Lowest level of a right-angled bend of a quantum well with 200 meV barriers

In this cross-section the outer rectangles reach to infinity. The inner column is 8 nm wide, and the inner row is 8 nm high.

 1   2   3
 4  [5] [6]
 7  [8]  9

Brackets mark the well material, with V = 0 and effective mass m = 0.2. Elsewhere V = 200 meV and m = 0.22. Bound the lowest level E of −∇·c∇ + V in the plane, where c = (38.1/m) meV·nm², and its binding energy below the continuum of the quantum wells. Then bound the probabilities of some well-occupied rectangles.

Bounds, including those on the binding energy and probabilities, are rounded outwards (lower ones down, upper ones up). Gaps, binding energies and the probabilities' ranges come from the printed bounds.

In meV and nm, c = 190.5 in the well and 173.2 outside. Motion along any one column or row costs at least that line's one-dimensional lowest level ε.

line | well widths | ε ≥
column 1, 4, 7 | no well | 200
column 2, 5, 8 | unbounded | 0
column 3, 6, 9 | 8 nm | 18.5
row 1, 2, 3 | no well | 200
row 4, 5, 6 | unbounded | 0
row 7, 8, 9 | 8 nm | 18.5

The outermost lines put the continuum's edge between 18.5274 and 18.5275. With ε as the potential along the other axis, and the smaller c throughout, the adiabatic bound is E ≥ 11.0 by columns and 11.0 by rows. Hard walls around an 8 nm strip give E ≤ 190.5×π²/64 ≤ 29.4, too high to show binding.

Hersch's method gives each shared border its own number p, and adds p∫ψ² over that border to the energy on one side and −p∫ψ² on the other, which changes nothing in total. Each rectangle then separates into intervals with these Robin coefficients at their ends (c∂ψ/∂n + pψ = 0), and E is at least the lowest rectangle's level. The table gives each interval's two coefficients and its ground state, with rounded constants and coordinates measured within the rectangle, and adds up the exact levels, each rounded down.

rectangle | x ends: ground state | y ends: ground state | level ≥
1 | (open, −126): exp(0.728x) | (−126, open): exp(−0.728y) | 200 − 91.7 − 91.7 = 16.6
2 | (126, 6): sin(0.188x + 0.25) | (−180, open): exp(−1.04y) | 200 + 6.0 − 187.1 = 18.9
3 | (−6, open): exp(−0.0346x) | (−178, open): exp(−1.03y) | 200 − 0.3 − 183.0 = 16.7
4 | (open, −180): exp(1.04x) | (6, 126): sin(0.188(8−y) + 0.25) | 200 − 187.1 + 6.0 = 18.9
5 | (180, 12): sin(0.206x + 0.22) | (12, 180): sin(0.206(8−y) + 0.22) | 8.1 + 8.1 = 16.2
6 | (−12, open): exp(−0.0630x) | (126, 178): sin(0.300(8−y) + 0.31) | −0.8 + 17.2 = 16.4
7 | (open, −178): exp(1.03x) | (open, −6): exp(0.0346y) | 200 − 183.0 − 0.3 = 16.7
8 | (178, 126): sin(0.300x + 0.31) | (open, −12): exp(0.0630y) | 17.2 − 0.8 = 16.4
9 | (−126, open): exp(−0.728x) | (open, −126): exp(0.728y) | 200 − 91.7 − 91.7 = 16.6

Hence E ≥ 16.2, set by rectangle 5. Subdividing tightens this. Each row below uses the optimal p on its grid for the lower bound, and Rayleigh–Ritz with piecewise biquadratic functions for the upper one. Those end in exponential tails.

parts per inner side | per open side | numbers p | lower | upper | gap/binding | time
1 | 1 | 12 | 16.40 | 20.14 | 337% | 7 ms
2 | 2 | 60 | 17.16 | 17.60 | 40% | 10 ms
4 | 4 | 264 | 17.339 | 17.432 | 8.4% | 30 ms
8 | 8 | 1104 | 17.395 | 17.419 | 2.2% | 0.1 s
16 | 17 | 4900 | 17.4120 | 17.4178 | 0.52% | 0.7 s

It binds by 1.1096 to 1.1155 meV (the table divides by the first), where the adiabatic bound allows 7.6 and the certificate 2.4.

Add a potential ±v where the ground state has probability P. As a trial state it gives E(±v) ≤ E ± vP, so with E ≤ 17.4178, Hersch's lower bounds on E(+v) and E(−v) confine P.

place | v | E(+v) ≥ | E(−v) ≥ | proved range of P | best trial state
5 | 0.5 | 17.5551 | 17.2270 | 27.4% to 38.2% | 32.8%
6 | 0.5 | 17.5475 | 17.2186 | 25.9% to 39.9% | 32.7%
the barrier | 5 | 17.4829 | 17.3062 | 1.3% to 2.3% | 1.8%